Pairing of 12 active spin-½ atoms in shells of a circular trap: quasi-spin bounds

Above five frozen levels, the model keeps three levels at ε = 0, 1, 2 (in model units), with room for Ω = 6, 7, 8 time-reversed pairs. All 12 spin-½ atoms are paired (seniority 0). With p_j pairs in level j, and S₊ = Σ S_j₊ creating a pair in any state,
H = 2 p₂ + 4 p₃ − G S₊S₋, G = 0.5.
Bound the lowest energy E in this sector.

Bounds are rounded outwards (lower ones down, upper ones up), and the terms that go into them to the safe side. Gaps come from the printed numbers, unless stated otherwise.

The levels are quasi-spins 3, 7/2, 4, with S_j₊S_j₋ = p_j(Ω_j − p_j + 1). The Fermi sea p = (6, 0, 0) gives E ≤ 0 − 0.5·(6·1) = −3. The total quasi-spin is ≤ 21/2, so its Casimir gives S₊S₋ ≤ 6·16 = 96 and E ≥ 0 − 0.5·96 = −48. The state φ that attains 96 fills each level to 2/7, and has energy (2/7)·46 − 48 ≤ −34.8.

Pair vibrations (RPA). Close the lowest level, with six pairs and energy 0. Let b = S_j₋/√Ω_j above and S_j₊/√Ω_j below. Then b†b is at most the number of excitations and [b, b†] ≤ 1, so Bogoliubov's sum of squares for true bosons, if stable, still bounds H from below. Give the bosons the coupling 0.063, and bound the other 0.437 of G by the Casimir. The modes solve
6/z + 7/(2 − z) + 8/(4 − z) = 1/0.063.
At z = 0.79 the left side is at most 7.5950 + 5.7852 + 2.4923 < 1/0.063, so this chemical potential is stable, and the root below that is ≤ 0.79. Its shift from the closed level gives the zero-point energy, so E ≥ 0 − (0.79 − 0) − 0.437·96 ≥ −42.8.

Cauchy–Schwarz. With weights w = 0.31, 0.33, 0.36 of sum 1, S₊S₋ ≤ Σ S_j₊S_j₋/w_j, so H ≥ Σ f_j(p_j) with convex f_j:
f₁ = −(0.5/0.31) p(7 − p), increments −9.7, −6.5, −3.2, 0, 3.2, 6.5
f₂ = 2 p − (0.5/0.33) p(8 − p), increments −8.6, −5.6, −2.5, 0.5, 3.5, 6.5, 9.6
f₃ = 4 p − (0.5/0.36) p(9 − p), increments −7.1, −4.3, −1.6, 1.2, 4.0, 6.8, 9.6, 12.3
The 6 smallest increments end at −4.3 (next: −3.2) and give p = (2, 2, 2), so E ≥ −16.13 − 14.19 − 11.45 ≥ −41.8.

Barta. No off-diagonal element of H is positive, so E is at least the least local energy Hψ/ψ of any ψ > 0. With the amplitude Π x_j^p_j on each placement of the 6 pairs, Hψ/ψ = Σ 2ε_j p_j − G[6 + (Σ p_j/x_j)(Σ (Ω_j − p_j) x_j)]. For x = 1, 0.811, 0.682, the five lowest of the 28 fillings p and the highest are
(6, 0, 0): 0 − 0.5·(6 + 6·11.133) ≥ −36.399
(0, 6, 0): 12 − 0.5·(6 + 7.3983·12.267) ≥ −36.378
(0, 0, 6): 24 − 0.5·(6 + 8.7977·13.041) ≥ −36.366
(0, 5, 1): 14 − 0.5·(6 + 7.6316·12.396) ≥ −36.301
(0, 1, 5): 22 − 0.5·(6 + 8.56443·12.912) ≥ −36.292
(3, 0, 3): 12 − 0.5·(6 + 7.39883·12.087) ≥ −35.715
So E ≥ −36.399.

Two-level pieces. Write H as a sum of two pieces, each with one step of the spectrum and a share of G, so that E is at least the sum of their minima. With q pairs above level k, a piece is tridiagonal in q, for two quasi-spins that Perron–Frobenius makes maximal.
k | piece | quasi-spins | q | lowest ≥
1 | 2 q − 0.255 S₊S₋ | 3, 15/2 | 0 to 6 | −16.643
2 | 2 q − 0.245 S₊S₋ | 13/2, 4 | 0 to 6 | −19.731
Piece 1 has diagonal (−1.53, −4.375, −6.2, −7.005, −6.79, −5.555, −3.3) and off-diagonal −0.255·(√90, √280, √468, 24, √550, √360). Shifted by 16.643, its pivots are 15.1, 11.9, 8.91, 6.22, 3.83, 1.76, 0.043 > 0.
Piece 2 has diagonal (−11.76, −10.985, −9.23, −6.495, −2.78, 1.915, 7.59) and off-diagonal −0.245·(√384, √630, √720, √660, √480, √234). Shifted by 19.731, its pivots are 7.97, 5.85, 4.04, 2.54, 1.37, 0.608, 4.2 > 0.
Summing both, E ≥ −36.374.

The projected BCS state (S₁₊ + 0.82 S₂₊ + 0.68 S₃₊)⁶|0⟩/6! has a squared norm of about 5244, the t⁶ coefficient of (1 + t)⁶ (1 + 0.6724 t)⁷ (1 + 0.4624 t)⁸. It has ⟨p⟩ ≈ 2.28, 2.01, 1.71 and, from unrounded values, Σ 2ε_j⟨p_j⟩ ≤ 10.8657 and ⟨S₊S₋⟩ ≥ 93.7162, so E ≤ 10.8657 − 0.5·93.7162 ≤ −35.992. Barta's least and greatest local energies Hψ/ψ for a converged ψ > 0 (28 components, 10 ms) give −35.993 ≤ E ≤ −35.992, with ⟨p⟩ ≈ 2.28, 2.00, 1.72. That upper bound is a gain of 32.992 on the sea, which this projected state matches to these digits.

The column G = 0.5 gives the gap from each lower bound above to −35.992, as a share of that gain. The other two use their own gains, and retuned, unrounded bounds.
method | G = 0.125 | G = 0.5 | G = 2 | time
Casimir | 351% | 36% | 7.7% | <1 ms
bosons | 140% | 21% | 4.5% | 40 ms
Cauchy–Schwarz | 37% | 18% | 14% | 30 ms
Barta | 46% | 1.2% | 0.057% | 20 ms
two-level pieces | 41% | 1.2% | 0.057% | 9 ms